Ground-state bootstrap of a loop of three Josephson junctions

Superconducting islands 1 and 2 and the ground, 0, are joined by the junctions 1–0 (area 2), 1–2 (flux phase π) and 2–0. A junction of the default area, 1, has capacitance C and Josephson energy 6, in units of e²/2C. A further capacitance C joins 1–2. H = 4nᵀc⁻¹n + V, where c is the capacitance matrix in units of C, nⱼ = −i ∂/∂φⱼ counts Cooper pairs, with no cut-off, and
  V = −12 cos φ₁ − 6 cos φ₂ + 6 cos(φ₁ − φ₂).
Bound the ground energy E₀ on both sides.

Bounds, including derived ones, are rounded outwards (lower ones down, upper ones up). Gaps and growth factors come from the printed numbers.

Here c = [4, −2; −2, 3], so the charging energy is 1.5n₁² + 2n₁n₂ + 2n₂². The ground state is invariant under (φ₁, φ₂) → (−φ₁, −φ₂). For an angle θ, write i[H, θ] = 2κm with [θ, m] = i, and V′ = i[m, V]. The stationarity of m sin tθ is the recursion 2κt⟨m cos tθ m⟩ = ⟨V′ sin tθ⟩ − ½κt³⟨cos tθ⟩. For instance, at t = 1:
  θ = φ₁: κ = 1.5, m = (3n₁ + 2n₂)/3, V′ = 12 sin φ₁ + 4 sin φ₂ − 2 sin(φ₁ − φ₂)
    ⟨m cos θ m⟩ = (24 − 3⟨cos φ₁⟩ − 4⟨cos φ₂⟩ − 24⟨cos 2φ₁⟩ − 8⟨cos(φ₁ + φ₂)⟩ + 8⟨cos(φ₁ − φ₂)⟩ + 4⟨cos(2φ₁ − φ₂)⟩)/12
  θ = φ₁ − φ₂: κ = 1.5, m = (n₁ − 2n₂)/3, V′ = 4 sin φ₁ − 4 sin φ₂ − 6 sin(φ₁ − φ₂)
    ⟨m cos θ m⟩ = (−12 + 8⟨cos φ₁⟩ + 8⟨cos φ₂⟩ − 3⟨cos(φ₁ − φ₂)⟩ − 8⟨cos(2φ₁ − φ₂)⟩ − 8⟨cos(φ₁ − 2φ₂)⟩ + 12⟨cos(2φ₁ − 2φ₂)⟩)/12
  θ = φ₂: κ = 2, m = 0.5n₁ + n₂, V′ = 6 sin φ₁ + 6 sin φ₂ + 3 sin(φ₁ − φ₂)
    ⟨m cos θ m⟩ = 0.75 − 0.375⟨cos φ₁⟩ − 0.25⟨cos φ₂⟩ − 0.75⟨cos(φ₁ + φ₂)⟩ + 0.75⟨cos(φ₁ − φ₂)⟩ − 0.75⟨cos 2φ₂⟩ + 0.375⟨cos(φ₁ − 2φ₂)⟩

For a real periodic F, H is the local energy ε = (H exp F)/exp F plus a positive form in the operators ∂ⱼ − ∂ⱼF. Take
  F = 1.9 cos φ₁ + 0.8 cos φ₂ − 0.9 cos(φ₁ − φ₂)
  ∂₁F = −1.9 sin φ₁ + 0.9 sin(φ₁ − φ₂)
  ∂₂F = −0.8 sin φ₂ − 0.9 sin(φ₁ − φ₂)
  ε = −3.955 − 8.43 cos φ₁ − 3.545 cos φ₂ + 2.7075 cos 2φ₁ + 1.52 cos(φ₁ + φ₂) + 3.13 cos(φ₁ − φ₂) + 0.64 cos 2φ₂ − 0.855 cos(2φ₁ − φ₂) − 0.72 cos(φ₁ − 2φ₂) + 0.6075 cos(2φ₁ − 2φ₂)
A sum of squares proves ε ≥ −10.48, so E₀ ≥ −10.48. With more harmonics,
  F = 2.28 cos φ₁ + 0.9 cos φ₂ − 0.1 cos 2φ₁ − 0.05 cos(φ₁ + φ₂) − 0.95 cos(φ₁ − φ₂) − 0.01 cos(2φ₁ − φ₂)
  ε = −5.42275 − 6.925 cos φ₁ − 2.836 cos φ₂ + 3.27505 cos 2φ₁ + 1.682 cos(φ₁ + φ₂) + 2.5436 cos(φ₁ − φ₂) + 0.83375 cos 2φ₂ − 0.683 cos 3φ₁ − 0.465 cos(2φ₁ + φ₂) − 0.943 cos(2φ₁ − φ₂) − 0.135 cos(φ₁ + 2φ₂) − 0.856 cos(φ₁ − 2φ₂) + 0.03 cos 4φ₁ + 0.025 cos(3φ₁ + φ₂) + 0.0494 cos(3φ₁ − φ₂) + 0.006875 cos(2φ₁ + 2φ₂) + 0.676875 cos(2φ₁ − 2φ₂) + 0.004 cos(4φ₁ − φ₂) + 0.019 cos(3φ₁ − 2φ₂) + 0.0002 cos(4φ₁ − 2φ₂)
Now ε ≥ −10.28, so E₀ ≥ −10.28.

At level L, an operator O combines products of up to L of V's exponentials, and of up to L − 1 with one nⱼ. Every state has ⟨O†O⟩ ≥ 0, and the ground state is stationary and has ⟨O†[H, O]⟩ ≥ 0 too. The least and greatest ⟨H⟩ that they allow bound E₀, by exactly checked semidefinite duals. The gap is from the lower bound to the best trial energy, relative to the zero-point energy, E₀ − min V ≈ 3.66.

L | operators | lower, from ⟨O†O⟩ alone | lower | upper | gap | seconds
1 | 9 | −10.57 | −10.29 | none | 0.12 | 0.07
2 | 33 | −9.870 | −9.8432 | −9.00 | 0.0013 | 0.4
3 | 75 | −9.8412 | −9.83865 | −9.49 | 3.8×10⁻⁵ | 4
4 | 135 | −9.83909 | −9.8385200 | −9.54 | 2.5×10⁻⁶ | 40

Trial states give E₀ ≤ −9.29 (a product state) and E₀ ≤ −9.8385109 (all |nⱼ| ≤ 15). The bootstrap's upper bound can't pass about −9.64, the ground energy with n shifted by (0, 0.5), whose commutators are the same. With constraints left out at level 2:

restriction | lower | distance from the best trial energy grows by
no exponential multiplies an nⱼ | −9.893 | ×12
⟨O†[H, O]⟩ ≥ 0 only at level 1, stationarity kept | −9.867 | ×6.1
no product of two exponentials | −9.886 | ×10
no new operator uses φ₁ − φ₂ | −9.880 | ×8.8
no new operator uses φ₂ | −9.868 | ×6.3

The constraints bound other means too. The last two columns are uncertified.

mean of | certified at level 2, with ⟨H⟩ ≤ the trial energy | an optimum of ⟨O†O⟩ ≥ 0 at level 1 | product state
cos φ₁ | [0.8051, 0.8110] | 0.78 | 0.83
cos(φ₁ − φ₂) | [−0.278, −0.200] | −0.27 | 0.17
cos φ₂ | [0.0003, 0.074] | 0.16 | 0.33
n₁² | [0.968, 1.027] | 0.79 | 0.86
n₁n₂ | [−0.175, −0.119] | −0.11 | 0 within 10⁻⁴
n₂² | [0.140, 0.177] | 0.18 | 0.20

O = −0.5 sin φ₁ + 0.5 sin φ₂ − sin(φ₁ − φ₂) has zero mean, ⟨O[H, O]⟩ ≤ 1.434 and ⟨O²⟩ ≥ 1.539, so E₁ − E₀ ≤ 0.932 (diagonalization gives 0.826). With a flux phase of 0 on junction 1–2 instead, level 2 and a trial state put E₀ in [−18.0105, −18.0089], lower by at least 8.17. With a flux phase of π/2 on junction 1–2 instead, level 2 and a trial state put E₀ in [−15.5624, −15.5610], lower by at least 5.72. The harmonic approximation min V + ½Σω, with min V ≈ −13.5 and ω ≈ 2.81, 5.84, gives −9.175, which is provably too high.